A particle in a floor plan of 13 rectangles

A B · · ·
C D E F G
H I J · ·
K L M · ·

The columns are 1, 1, 3, 1 and 1 wide, and the rows, from the top, 1, 3, 3 and 3 high. Bound the lowest eigenvalue λ of the continuum −∇² in the lettered region, with ψ = 0 on its walls. How is the kinetic energy shared between the directions?

Bounds, including the ranges in percent, are rounded outwards (lower ones down, upper ones up). Gaps and those ranges come from the printed bounds.

Enlarging the region lowers λ, so the enclosing 7×10 box gives λ ≥ π²(1/49 + 1/100) ≥ 0.3001. Rounding it into a disc of the same area 53 also lowers it (Faber–Krahn), so λ ≥ 2.4048²π/53 ≥ 0.3427. Along a wall-to-wall chord of length ℓ, the kinetic energy is at least π²/ℓ² per unit probability. Summed over the axis-parallel chords through a point, 1/ℓ² is 1/100 + 1/49 = 149/4900 in C and D; 1/81 + 1/49 = 130/3969 in E; 1/100 + 1/25 = 1/20 in H, I, K and L; 1/81 + 1/25 = 106/2025 in J and M; 1/49 + 1/9 = 58/441 in F and G; 1/100 + 1/4 = 13/50 in A and B. So λ ≥ 149π²/4900 ≥ 0.3001.

The inscribed 5×9 rectangle CDEHIJKLM gives λ ≤ 106π²/2025 ≤ 0.5167. A better trial state mixes the normalized ground states of two rectangles, each extended by zero: u₁ on CDEHIJKLM (5×9, level 0.5167) and u₂ on CDEFG (7×3, level 1.299). Where they overlap, (∫uᵢuⱼ, ∫∇uᵢ·∇uⱼ) is (0.307, 0.0995) for u₁u₂. These are rounded to the safe side, and ψ = 25u₁ + 2u₂ has ∫ψ² ≥ 659.7 and ∫|∇ψ|² ≤ 338.0835, so λ ≤ 0.5125.

Hersch's method gives each shared edge its own number p, and adds p∫ψ² over that edge to the energy on one side and −p∫ψ² on the other, which changes nothing in total. Each rectangle then separates into intervals with these Robin coefficients at their ends (∞ at walls), and λ is at least the lowest rectangle's level. The table gives each interval's two coefficients and its ground state, with rounded constants and coordinates measured within the rectangle, and adds up the exact levels, each rounded down.

rectangle | x ends: ground state | y ends: ground state | level ≥
A | (∞, −0.73): sin(0.876x) | (−1.09, ∞): sinh(0.524(1−y)) | 0.767 − 0.275 = 0.492
B | (0.73, ∞): sin(1.93(1−x)) | (−1.9, ∞): sinh(1.80(1−y)) | 3.732 − 3.236 = 0.496
C | (∞, −0.85): sin(0.661x) | (−0.18, 1.09): sin(0.235(3−y) + 0.21) | 0.436 + 0.055 = 0.491
D | (0.85, −0.2): cos(0.627x − 0.94) | (−0.17, 1.9): sin(0.299(3−y) + 0.16) | 0.392 + 0.089 = 0.481
E | (0.2, 0.85): sin(0.482(3−x) + 0.52) | (−0.03, ∞): sin(0.504(3−y)) | 0.232 + 0.253 = 0.485
F | (−0.85, 1.19): sinh(0.778(1−x) + 0.78) | (∞, ∞): sin(πy/3) | −0.606 + 1.096 = 0.490
G | (−1.19, ∞): sinh(0.769(1−x)) | (∞, ∞): sin(πy/3) | −0.593 + 1.096 = 0.503
H | (∞, −0.87): sin(0.616x) | (0.24, 0.18): cos(0.355y − 0.59) | 0.380 + 0.125 = 0.505
I | (0.87, −0.23): cos(0.601x − 0.97) | (0.25, 0.17): cos(0.354y − 0.61) | 0.360 + 0.125 = 0.485
J | (0.23, ∞): sin(0.639(3−x)) | (0.23, 0.03): cos(0.271y − 0.70) | 0.408 + 0.073 = 0.481
K | (∞, −0.86): sin(0.639x) | (∞, −0.24): sin(0.297y) | 0.408 + 0.088 = 0.496
L | (0.86, −0.19): cos(0.642x − 0.93) | (∞, −0.25): sin(0.282y) | 0.411 + 0.079 = 0.490
M | (0.19, ∞): sin(0.622(3−x)) | (∞, −0.23): sin(0.312y) | 0.387 + 0.097 = 0.484

Hence λ ≥ 0.481, set by D and J. Subdividing tightens this. Each row below uses the optimal p on its grid for the lower bound, and Rayleigh–Ritz with piecewise biquadratic functions for the upper one. Graded parts grow as 1:3:5:… from both ends.

parts per side | numbers p | functions | lower | upper | gap/upper | time
1 | 17 | 35 | 0.485 | 0.503 | 3.6% | 5 ms
2 equal | 86 | 173 | 0.4900 | 0.4989 | 1.8% | 10 ms
4 equal | 380 | 761 | 0.4938 | 0.4980 | 0.84% | 30 ms
8 equal | 1592 | 3185 | 0.4958 | 0.4977 | 0.38% | 0.2 s
8 graded | 1592 | 3185 | 0.49661 | 0.49748 | 0.17% | 0.1 s
16 graded | 6512 | 13025 | 0.49719 | 0.49745 | 0.052% | 0.6 s

The certificate's 0.481 closes 89% of the gap between Faber–Krahn's 0.3427 and the upper bound 0.49745.

Let T be the ground state's kinetic energy along the x axis. Multiplying that term by t is the same as dividing lengths along the axis by √t, and the new level is at most 0.49745 + (t − 1)T.

t | lower | upper | hence
0.25 | 0.21462 | 0.21473 | T ≤ 0.378
0.64 | 0.36344 | 0.36369 | T ≤ 0.373
0.81 | 0.42694 | 0.42727 | T ≤ 0.372
1.21 | 0.57338 | 0.57393 | T ≥ 0.361
1.44 | 0.65558 | 0.65629 | T ≥ 0.359
4 | 1.4456 | 1.4485 | T ≥ 0.316

With 0.49719 ≤ λ ≤ 0.49745, T is 72% to 75% of λ along x (the best trial state has 73.8%).